Cutting a C₂₄H₁₈ hydrocarbon with four hexagons into fragments: lower bounds in the Hubbard model

The molecule is C₂₄H₁₈, with the SMILES C(C=Cc1cccc2c1ccc1ccccc12)=Cc1ccccc1. Its 24 carbons, numbered in that order, have one π orbital each, and the 27 bonds are 1–2–…–17, 18–19–…–24, 1–18, 4–9, 8–17, 12–17 and 19–24. The Hamiltonian is H = −t Σ hᵢⱼ + U Σ nᵢ↑nᵢ↓, where hᵢⱼ = Σσ (c†ᵢσ cⱼσ + h.c.) hops along a bond. Here t = 1 and U = 8, so energies are in units of t.

We bound E₀, the lowest energy of this finite lattice model with 24 π electrons, using interacting pieces of at most six atoms.

Bounds are rounded outwards (lower ones down, upper ones up, after a tiny safety margin that can shift even round values). Gaps and percentages come from the printed numbers.

From above, the best determinant found, which breaks spin symmetry with |n↑ − n↓| up to 0.94, gives −6.613 and a matrix-product state of bond dimension 300 gives E₀ ≤ −8.638, with a hopping energy of −16.5. For a lower bound, put xᵢ = nᵢ − 1 and qᵢ = xᵢ²/2. Since Σxᵢ = 0, the on-site terms equal 8Σqᵢ. If H is cut into pieces, E₀ is at least the sum of their lowest eigenvalues, each taken over all electron numbers N and spins S (Anderson's bound).

Start with the bonds. Each term is shared equally among those of the 27 pieces that contain it. Like pieces share a row.

piece | how many | N, S | energy ≥
−h₁₂ + 4(q₁ + q₂) | 13 | 2, 0 | −0.82843
−h₃₄ + 4q₃ + (8/3)q₄ | 10 | 2, 0 | −0.93675
−h₄₉ + (8/3)(q₄ + q₉) | 4 | 2, 0 | −1.07037

So E₀ ≥ −13×0.82843 − 10×0.93675 − 4×1.07037 = −24.41857. The pieces' ground states disagree: ⟨q₄⟩ is 0.090 in {3, 4} but 0.111 in {4, 9} (the symmetry-averaged trial state has 0.049). Moving a little of a term to the piece where it contributes the higher energy raises the sum.

The next table tunes the shares, then adds a free-electron piece that spans the whole graph (its minimum is −Σ|one-electron levels|), and then lets overlapping pieces trade terms Sᵢ·Sⱼ, xᵢxⱼ and longer hops that cancel in the sum. A linking piece is a bond that those rings miss, with its neighbours if that makes at most six.

pieces | how many | atoms in each | equal | tuned | free piece | trades | gap/hopping energy | seconds
bonds | 27 | 2 | −24.42 | −24.25 | −22.09 | −22.09 | 82% | 8.2
stars (an atom and its neighbours) | 24 | 3–4 | −13.86 | −10.99 | −10.99 | −10.86 | 13% | 13
connected triples | 36 | 3 | −15.03 | −12.53 | −12.53 | −12.50 | 23% | 18
hexagons with linking pieces | 9 | 4–6 | −11.59 | −10.47 | −10.47 | −10.38 | 11% | 37
connected sets of four | 55 | 4 | −14.58 | −10.36 | −10.36 | −10.05 | 8.6% | 140
bonds with all their neighbours | 27 | 4–6 | −13.14 | −9.98 | −9.98 | −9.71 | 6.5% | 97

For the bonds with all their neighbours, the three steps remove 70%, 0% and 6% of the equal shares' gap. The connected sets of four end above the hexagons with linking pieces, although the latter have up to six atoms.

Here is a whole certificate on the hexagons with linking pieces, with the shares from the column “tuned” rounded. A piece's slack is its mean in the trial state less its bound.

piece | copies | N, S | energy ≥ | slack
0.1(q₂ + q₃) | 1 | 2, 0 or 2, 1 | −0.001 | 0.008
−0.9h₁₂ − 0.4h₁,₁₈ − 0.6h₂₃ + 6.9q₁ + 8q₂ + 1.1q₃ − 0.2q₁₈ | 1 | 3, 1/2 or 5, 1/2 | −0.694 | 0.076
−0.1(h₁₂ + h₁,₁₈) + q₁ + 0.1q₂ + 0.8q₁₈ | 1 | 3, 1/2 | −0.084 | 0.028
−0.5h₁,₁₈ − h₁₈,₁₉ − 0.6(h₁₉,₂₀ + h₁₉,₂₄) + 0.1q₁ + 7.4q₁₈ + 8.4q₁₉ + 0.7(q₂₀ + q₂₄) | 1 | 5, 1/2 | −0.984 | 0.147
−0.4h₂₃ − h₃₄ − 0.5h₄₅ − 0.9h₄₉ − 0.2q₂ + 6.8q₃ + 8.2q₄ + 0.4q₅ + 2.4q₉ | 1 | 5, 1/2 | −1.075 | 0.261
−0.5h₄₅ − 0.1h₄₉ − (h₅₆ + h₆₇ + h₇₈) − 0.3h₈₉ − 0.2q₄ + 7.6q₅ + 8(q₆ + q₇) + 2.7q₈ + q₉ | 1 | 6, 0 | −1.584 | 0.219
−0.7h₈₉ − (h₈,₁₇ + h₉,₁₀ + h₁₀,₁₁ + h₁₁,₁₂) − 0.6h₁₂,₁₇ + 5.3(q₈ + q₁₇) + 4.6q₉ + 8(q₁₀ + q₁₁) + 4.1q₁₂ | 1 | 6, 0 | −2.261 | 0.771
−(h₁₂,₁₃ + h₁₃,₁₄ + h₁₄,₁₅ + h₁₅,₁₆ + h₁₆,₁₇) − 0.4h₁₂,₁₇ + 3.9q₁₂ + 8(q₁₃ + q₁₄ + q₁₅ + q₁₆) + 2.7q₁₇ | 1 | 6, 0 | −2.170 | 0.335
−0.4(h₁₉,₂₀ + h₁₉,₂₄) − (h₂₀,₂₁ + h₂₁,₂₂ + h₂₂,₂₃ + h₂₃,₂₄) − 0.4q₁₉ + 7.3(q₂₀ + q₂₄) + 8(q₂₁ + q₂₂ + q₂₃) | 1 | 5, 1/2 or 7, 1/2 | −1.702 | 0.070

So E₀ ≥ −0.001 − 0.694 − 0.084 − 0.984 − 1.075 − 1.584 − 2.261 − 2.170 − 1.702 = −10.555. The slacks add up to 1.915, which is this certificate's gap up to rounding, and 40% of that lies in the piece on {8, 9, 10, 11, 12, 17}. The best entry in the table of all the cuts gives −9.71 ≤ E₀ ≤ −8.638.